A massless particle in a double Gaussian well in one dimension: local-energy bounds for a nonlocal operator

In the continuum in one dimension (ħ = c = 1), H = |p| + V(r), where |p| = √(−∇²), r = |x| and V = −50e^(−r²) + 100e^(−4r²). Bound the lowest level E for even parity and odd parity. Gaps are relative to the binding energy.

Bounds are rounded outwards (lower ones down, upper ones up). Gaps come from the printed numbers.

Dividing out x turns the odd sector into the radial problem in D = 3 dimensions, and the even one has D = 1. The kernel of |p| is negative off the diagonal, so Barta's inequality survives: E ≥ inf L, with L = V + (|p|ψ)/ψ, for any positive ψ. Take ψ = z^h Q(z), with z = a²/(a² + r²), h = (D + 1)/2 and a polynomial Q. Since z^h is the Poisson kernel, |p| acts on it by a derivative in a, and further derivatives give |p|z^(h+j) = z^h Tⱼ(z)/a, with T₀ = 2hz − 1 and Tⱼ₊₁ = Tⱼ + [Tⱼ/2 − (1 − z)(hTⱼ + zTⱼ′)]/(h + j). For each number of terms, a is chosen anew and linear programs choose Q, which is rounded to integers, and interval arithmetic proves each infimum. The tables show L at a few radii, the Ritz upper bound from the same functions, and the gap between the two bounds.

For even parity, D = 1, and the recursion starts with T₀ = −1 + 2z, T₁ = −1/2 − 2z + 4z², T₂ = −3/8 − 3z/4 − 3z² + 6z³ and T₃ = −5/16 − z/2 − z² − 4z³ + 8z⁴.
- a = 1.5 and Q = 1 give L = V + (−2 + 4z)/3 ≥ −18.4, tightest at r ≈ 0.83. This ψ has ⟨|p|⟩ = 1/3 and ⟨V⟩ ≈ 5.8608.
- a = 0.8 and Q = 56 − 55z give L = V + (−285 + 2220z − 2200z²)/(8Q) ≥ −17.6, tightest at r ≈ 0.84.
- a = 0.8 and Q = 1 + 122z − 277z² + 157z³ give L = V + (−575 − 9020z + 92960z² − 183200z³ + 100480z⁴)/(64Q) ≥ −16.9, tightest at r ≈ 0.84.
- a = 0.8 and Q = 61 − 837z + 4157z² − 8746z³ + 8173z⁴ − 2807z⁵ give L ≥ −15.9, tightest at r ≈ 0.86.
- With three terms the search removed under 15% of the error, so no bound is listed.
terms | L(0.15) | L(0.5) | L(1) | L(2) | L(5) | lower | upper | gap | lower bound's time
1 | 43.2 | −1.6 | −16.3 | −1.1 | −0.6 | −18.4 | 6.20 | 173% | 5 ms
2 | 34.1 | −0.8 | −15.7 | −1.0 | −0.5 | −17.6 | −7.85 | 69% | 80 ms
4 | 41.0 | −3.1 | −15.1 | −1.5 | −3.0 | −16.9 | −12.16 | 33% | 0.2 s
6 | 46.2 | −11.7 | −14.8 | −3.5 | 0.03 | −15.9 | −13.57 | 16% | 2.0 s
With up to eight terms Ritz reaches −14.02, which leaves a gap of 13% of the binding energy, itself about 14.2.

For odd parity, D = 3, and the recursion starts with T₀ = −1 + 4z, T₁ = −1/4 − 2z + 6z², T₂ = −1/8 − z/2 − 3z² + 8z³ and T₃ = −5/64 − z/4 − 3z²/4 − 4z³ + 10z⁴.
- a = 1.2 and Q = 1 give L = V + (−5 + 20z)/6 ≥ −17.4, tightest at r ≈ 0.84. This ψ has ⟨|p|⟩ = 5/4 and ⟨V⟩ ≈ −6.7568.
- a = 0.6 and Q = 5 − 14z + 10z² give L = V + (−55 + 860z − 2280z² + 1600z³)/(12Q) ≥ −16.6, tightest at r ≈ 0.84.
- a = 0.8 and Q = 54 − 669z + 3066z² − 6246z³ + 5796z⁴ − 2000z⁵ give L ≥ −15.3, tightest at r ≈ 0.86.
- With two or four terms the search removed under 15% of the error, so no bound is listed.
terms | L(0.15) | L(0.5) | L(1) | L(2) | L(5) | lower | upper | gap | lower bound's time
1 | 45.0 | −0.1 | −15.4 | −0.9 | −0.7 | −17.4 | −5.50 | 84% | 5 ms
3 | 50.9 | −6.9 | −14.8 | −0.9 | −0.8 | −16.6 | −10.59 | 43% | 0.1 s
6 | 45.8 | −13.0 | −14.5 | −0.7 | −0.01 | −15.3 | −13.67 | 12% | 1.9 s
With up to eight terms Ritz reaches −13.95, which leaves a gap of 9.6% of the binding energy, itself about 14.1.

These bounds don't separate even parity from odd parity.